Gap between bands 1 and 2 in the continuum model of graphene twisted by 1.25°, with a sublattice mass

Write wave vectors in the basis of two unit moiré reciprocal vectors, the second 60° anticlockwise of the first, so that G has integer entries and K = (1/3, 1/3). In one valley and in meV, layer 1 has 375 σ·p + 15 σz with p = k + G + K, and layer 2 has 375 σ·p − 30 σz with p = k + G − K. Tunnelling from 2 to 1 is T = Σ (80 + 120 σ·n) exp(iq·r), over q = (−1/3, −1/3), (2/3, −1/3), (−1/3, 2/3), where n is q's direction turned anticlockwise by 90°. Number the bands in order as …, −1, 1, …, continuing from the bare cones. Bound Δ = min E₂(k) − max E₁(k).

Bounds, including those on ‖W‖ and |k| below, are rounded outwards (lower ones down, upper ones up). Percentages and bounds on Δ come from the printed numbers.

T is 80 times one sum of three phases on its diagonal, and 120 times two others off it, and the three sums' squared sizes add up to 9. So W, which is all of H but the kinetic term, has ‖W‖ ≤ 3√(80² + 120²) + 30 ≤ 463.

H has no lowest level, so a truncated matrix A gives no bound by itself. In the window |E| < 150, and for |k| ≤ 0.578, an omitted wave keeps a margin d = 375(|G ± K| − 0.578) − 463 − 150. If every d is positive, the omitted block of H − E has an inverse between ±1/d, even while W is being switched on. So by the Schur complement, with N states kept, bands 1 and 2 lie between levels N/2 + 1 and N/2 + 2 of A − R and the same levels of A + R, where R = Σ W|p⟩⟨p|W/d over the omitted states. A bound counts only if it falls inside the window. Where a coarse search puts the edges:

states | least d | E₁ at Γ, in A | certified | E₂ at (0, 1/12), in A | certified
24 | 375(√(7/3) − 0.578) − 613 ≈ −257 | 10.24 | no bound | 60.23 | no bound
48 | 375(√(13/3) − 0.578) − 613 ≈ −49 | 9.69 | no bound | 58.69 | no bound
108 | 375(√(25/3) − 0.578) − 613 ≈ 253 | 9.737 | [9.719, 9.755] | 58.576 | [58.560, 58.592]

In A, E₁ is too low with 48 states and too high with 24 states, and E₂ is too high with 24 or 48 states. Threefold rotations leave 1/3 of the zone, a polygon with corners Γ = (0, 0), M′ = (1/2, −1/2), M = (0, 1/2), K′ = (2/3, −1/3) and K = (1/3, 1/3).

k | bare cones | E₁ | E₂
Γ | 217, 217 | [9.7, 9.8] | [60.8, 60.9]
M′ | 108, 108 | [4.4, 4.6] | [128.1, 128.4]
K | 0, 217 | [5.5, 5.9] | [128.1, 128.7]
K′ | 0, 217 | [1.2, 1.6] | [128.9, 129.5]

A is affine in k. On a triangle, the top Ritz value of A + R in the centre's states up to band 1 is convex, and so greatest at a corner. Six triangles give E₁ ≤ 37.4:

corners | top Ritz value there
Γ, M, (1/6, 1/6) | 30.8, 19.6, 10.4
Γ, (1/3, −1/6), K | 35.9, 16.5, 33.6
Γ, M′, (1/3, −1/6) | 31.1, 20.3, 8.4
(1/6, 1/6), M, K | 11.8, 13.4, 12.6
(1/3, −1/6), M′, K′ | 9.8, 13.4, 7.7
(1/3, −1/6), K′, K | 12.7, 18.4, 37.4

For E₂, add to A − R a large multiple of the projector on the centre's states up to band 1. By its rank, the least eigenvalue is still at most the level that bounds E₂. That is concave, and so least at a corner. Six triangles give E₂ ≥ 23.9:

corners | least eigenvalue there
Γ, M, (1/6, 1/6) | 23.9, 114.3, 85.8
Γ, (1/3, −1/6), K | 24.6, 70.5, 103.5
Γ, M′, (1/3, −1/6) | 24.0, 114.2, 86.3
(1/6, 1/6), M, K | 86.7, 117.9, 122.1
(1/3, −1/6), M′, K′ | 87.0, 118.0, 123.0
(1/3, −1/6), K′, K | 83.4, 109.7, 92.3

Conversely, E₁ ≥ 9.719 at Γ and E₂ ≤ 58.38 at (1/16, −1/16), found by the bisection below, so Δ ≤ 48.661. The slack is the distance to that, as a share of its size. Now bisect the worst cell repeatedly, each half keeping its parent's bound if that is better.

triangles | max E₁ ≤ | min E₂ ≥ | Δ ≥ | slack | time
6 + 6 | 37.4 | 23.9 | −13.5 | 128% | 0.2 s
24 + 24 | 13.6 | 57.3 | 43.7 | 10% | 1.2 s
100 + 100 | 9.78 | 58.32 | 48.54 | 0.25% | 4.8 s

So 48.54 ≤ Δ ≤ 48.661 meV. Discarding the cells whose bounds rule them out puts the maximum within 0.15 of Γ and the minimum within 0.037 of (1/16, −1/16), up to symmetry.